The monomer–dimer gas on a two-dimensional net with coordination 5 and 8

The infinite net has sites A, B and C in each cell (r₁,r₂). The bonds are A–B, A–B(0,−1), A–B(0,1), A–C(1,0), A–C(1,−1), B–B(0,1), B–C, B–C(0,−1), B–C(0,1) and their translates, where a bare letter means cell 0. Dimers cover bonds, no two sharing a site, with activity z = 2. Bound the pressure p = lim (ln Z)/N per site.

Bounds are rounded outwards (lower ones down, upper ones up), and the gaps between them come from the printed numbers.

By Heilmann–Lieb the matching polynomial's roots are real, with squares x ≤ 4(8 − 1) = 28. So p is the mean of g(x) = ½ ln(1 + 2x), whose derivatives alternate in sign. By Godsil, ⟨xᵏ⟩ counts closed walks of length 2k on the tree of self-avoiding paths.

From A or C, the paths of 1, 2, … steps number 5, 29, 148, 678, 3180, and the closed walks of 2, 4, … steps 5, 5² + 3×7 + 2×4 = 54, 5³ + 2×5×29 + 3×7² + 2×4² + 148 = 742, then 11326 and 182780.
From B, the paths of 1, 2, … steps number 8, 38, 178, 850, 3902, and the closed walks of 2, 4, … steps 8, 8² + 6×4 + 2×7 = 102, 8³ + 2×8×38 + 6×4² + 2×7² + 178 = 1492, then 23366 and 381228.
With four rings of 3 bonds per cell, the mean first departs from that on the tree of all non-reversing paths at k = 3: 1000 − 6×4/3 = 992.

For k = 0, 1, …, the moments mₖ = ⟨xᵏ⟩ begin 1, 6, 70, 992, 46018/3, 746788/3, 4164992, 71176104. The means of (28 − x)xᵏ begin 22, 98, 968, 37310/3, 180572, 8415088/3.

A Gauss, Radau or Lobatto rule replaces the spectrum by a few weighted nodes with the same moments up to order K, fixing none, one or both ends of x's range as nodes. The others are the roots of a polynomial that is orthogonal under the weight which vanishes at those ends. The rule integrates a Hermite interpolant of g, whose remainder has one sign, so rules with a node at 0 give lower bounds and the others upper bounds.
K = 1: Lobatto gives (11/14) g(0) + (3/14) g(28), so p ≥ 0.433.
   Gauss gives g(6), so p ≤ 1.283.
K = 2: Radau gives (17/35) g(0) + (18/35) g(35/3), so p ≥ 0.820.
   Radau gives (242/259) g(49/11) + (17/259) g(28) ≈ 1.0715 + 0.1327, so p ≤ 1.205.
K = 3: Lobatto gives 0.4314 g(0) + 0.54747 g(484/49) + 0.021155 g(28) ≈ 0 + 0.83018 + 0.04277, so p ≥ 0.872.
   Gauss, from the roots of 17x² − 286x + 526, gives 0.6911 g(2.102) + 0.3089 g(14.72) ≈ 0.570 + 0.528, so p ≤ 1.098.
K = 4: Radau, from the roots of 789x² − 16947x + 67267, gives 0.3094 g(0) + 0.4744 g(5.255) + 0.2162 g(16.22) ≈ 0 + 0.5795 + 0.3794, so p ≥ 0.958.
   Radau, from the roots of 8769x² − 134057x + 211327, gives 0.648006 g(1.78476) + 0.34575 g(13.503) + 0.006246 g(28) ≈ 0.49229 + 0.57609 + 0.01263, so p ≤ 1.082.
K = 5: Lobatto, from the roots of 633981x² − 12729066x + 45276791, gives 0.2858 g(0) + 0.46715 g(4.6201) + 0.2452 g(15.46) + 0.001832 g(28) ≈ 0 + 0.5434 + 0.4246 + 0.0037, so p ≥ 0.971.
   Gauss, from the roots of 62445x³ − 1649436x² + 10508393x − 9535278, gives 0.51375 g(1.0844) + 0.32396 g(8.2394) + 0.1623 g(17.09) ≈ 0.2963 + 0.4634 + 0.2889, so p ≤ 1.049.

Gaps are relative to the last row's midpoint, p ≈ 1.02, and K = 9 is skipped.
K | p ≥ | p ≤ | gap/p
6 | 0.996 | 1.043 | 4.6%
7 | 1.000 | 1.031 | 3.0%
8 | 1.009 | 1.029 | 2.0%
10 | 1.0144 | 1.0229 | 0.83%
These rules and 10 exact moments took 0.9 s. The Mayer series begins 6 − 70 + 3968/3 − 92036/3 ≈ −29420, with growing terms. Over a range of z, K = 8 gives:
z | p ≥ | p ≤
1/2 | 0.5541 | 0.5553
1 | 0.7677 | 0.7736
2 | 1.009 | 1.029
4 | 1.270 | 1.316
8 | 1.542 | 1.627
20 | 1.910 | 2.060

The covered share of the sites is ρ = ⟨zx/(1 + zx)⟩. Its derivatives in x alternate too, and the rules without the top node are Padé approximants. These are the first few.
ρ ≤ 6z/(1 + 6z) ≤ 0.9231
ρ ≥ 18z/(3 + 35z) ≥ 0.4931
ρ ≤ (102z + 526z²)/(17 + 286z + 526z²) ≤ 0.8571
ρ ≥ (4734z + 46452z²)/(789 + 16947z + 67267z²) ≥ 0.6428
ρ ≤ (374670z + 5525466z² + 9535278z³)/(62445 + 1649436z + 10508393z² + 9535278z³) ≤ 0.8148
K = 10 gives 0.742 ≤ ρ ≤ 0.772. The Bethe approximation, which ignores rings, gives p ≈ 1.0180, and that is not excluded by the bounds.